Temple and Lehmann bounds for a power plus a logarithm in the p wave

In the continuum in three dimensions, H = −∇² + V(r) (ħ = 1, mass ½), with V(r) = ln r − 4/r. Bound the lowest level E with ℓ = 1, using N-term polynomials in r times r² e^(−1.25r) or in r² times r² e^(−0.35r²) as reduced radial functions. Errors are relative to the kinetic energy.

Bounds are rounded outwards (lower ones down, upper ones up), and Temple's parameter ρ is rounded down. Errors and the gap come from the printed numbers.

Temple's bound, E ≥ ⟨H⟩ − σ²/(ρ − ⟨H⟩) with σ² = ⟨H²⟩ − ⟨H⟩², follows from (H − E)(H − ρ) ≥ 0. It needs a ρ above ⟨H⟩ and no higher than the rest of this sector's spectrum. Interval arithmetic shows V ≥ 1.982 − 6.67/r. That Coulomb potential, a constant plus −b/r with b = 6.67, adds −b²/(2n + 4)² to that constant for n nodes. It therefore has its second level at 1.982 − (6.67/6)² ≈ 0.746, so take ρ = 0.74. For reference, node counting gives −0.37116392 < E < −0.37116391, with a kinetic energy near 1.86. The tables give the N-term Ritz upper bound, that state's variance and Temple bound, and Lehmann's lower bound. Brackets give errors from the middle of the node count's interval.

For u = r² e^(−1.25r), Hu/u = 1/r − 1.5625 + ln r. ⟨1/r⟩ = 5/8 = 0.625 and ⟨ln r⟩ ≈ 0.589827, so ⟨H⟩ ≈ −0.347673. The square is 1/r² − 3.125/r + 2.44140625 + ln²(r) + 2 ln(r)/r − 3.125 ln r, so ⟨H²⟩ ≈ 0.520833333 − 1.953125000 + 2.441406250 + 0.569218771 + 0.424783671 − 1.843209177 ≈ 0.15990785 and σ² ≈ 0.0390313. Temple subtracts 0.0390313/1.08767 ≈ 0.03589.
With u normalized and ru added, the matrices of 1, H and H² are S ≈ [[1, 2], [2, 4.8]], H ≈ [[−0.347673, −0.545346], [−0.545346, 0.0911693]] and G ≈ [[0.159908, 0.340514], [0.340514, 2.54708]]. From the unrounded entries, Ritz's equation is λ² − 0.754654λ − 0.411374 ≈ 0. Lehmann's bound, the best Temple bound in the span, is the root below ρ of det(G − ρH − λ(H − ρS)), here λ² − 3.33602λ − 1.42350 ≈ 0.
N | Ritz | its σ² | its Temple bound | Lehmann
1 | −0.3476 (1.3%) | 0.0390 | −0.384 (0.69%) | −0.384 (0.69%)
2 | −0.3668 (0.23%) | 0.0474 | −0.410 (2.1%) | −0.383 (0.64%)
3 | −0.3697 (0.079%) | 0.0156 | −0.384 (0.69%) | −0.3762 (0.27%)
4 | −0.37104 (0.0067%) | 0.00174 | −0.3727 (0.083%) | −0.37174 (0.031%)
6 | −0.37116341 (0.000027%) | 0.0000411 | −0.371201 (0.0020%) | −0.371183 (0.0010%)
8 | −0.37116377 (7.8×10⁻⁶%) | 0.0000168 | −0.371179 (0.00081%) | −0.3711711 (0.00039%)
At N = 8 (0.2 s), the Ritz state's innermost 1% of probability carries 93% of σ², and its outermost 1% carries under 1%. The node count's ρ = 0.95 would take Lehmann's bound to −0.3711698 (0.00032%).

For u = r² e^(−0.35r²), Hu/u = −4/r + 3.5 − 0.49r² + ln r. ⟨1/r⟩ = 2√70/(15√π) ≈ 0.6293798, ⟨r²⟩ = 25/7 ≈ 3.571429 and ⟨ln r⟩ ≈ 0.5299158, so ⟨H⟩ ≈ −0.237604. The square is 16/r² − 28/r + 12.25 + 3.92r − 3.43r² + 0.2401r⁴ + ln²(r) − 8 ln(r)/r + 7 ln r − 0.98r² ln r, so ⟨H²⟩ ≈ 7.46667 − 17.62264 + 12.25000 + 7.04905 − 12.25000 + 4.28750 + 0.40340 − 1.96230 + 3.70941 − 2.55471 ≈ 0.7764 and σ² ≈ 0.7199. Temple subtracts 0.7199/0.9776 ≈ 0.7364.
Adding r²u gives S ≈ [[1, 3.57143], [3.57143, 17.8571]], H ≈ [[−0.237604, −0.83607], [−0.83607, 5.29418]] and G ≈ [[0.776387, 1.92645], [1.92645, 25.3219]]. From the unrounded entries, Ritz's equation is λ² − 1.37654λ − 0.383558 ≈ 0. Lehmann's is λ² − 2.46725λ − 3.18875 ≈ 0.
N | Ritz | its σ² | its Temple bound | Lehmann
1 | −0.23 (7.6%) | 0.720 | −0.98 (33%) | −0.98 (33%)
2 | −0.23 (7.6%) | 0.722 | −0.98 (33%) | −0.94 (31%)
3 | −0.330 (2.2%) | 0.466 | −0.77 (21%) | −0.64 (14%)
4 | −0.334 (2.0%) | 0.455 | −0.76 (21%) | −0.64 (14%)
6 | −0.354 (0.92%) | 0.334 | −0.66 (16%) | −0.56 (10%)
8 | −0.3621 (0.49%) | 0.260 | −0.60 (12%) | −0.52 (8.0%)
At N = 8 (1 s), the Ritz state's innermost 1% of probability carries 71% of σ², and its outermost 1% carries 2%.

With ρ = 0.74, the tables give at best −0.3711711 ≤ E ≤ −0.37116377, a gap of 0.00039%.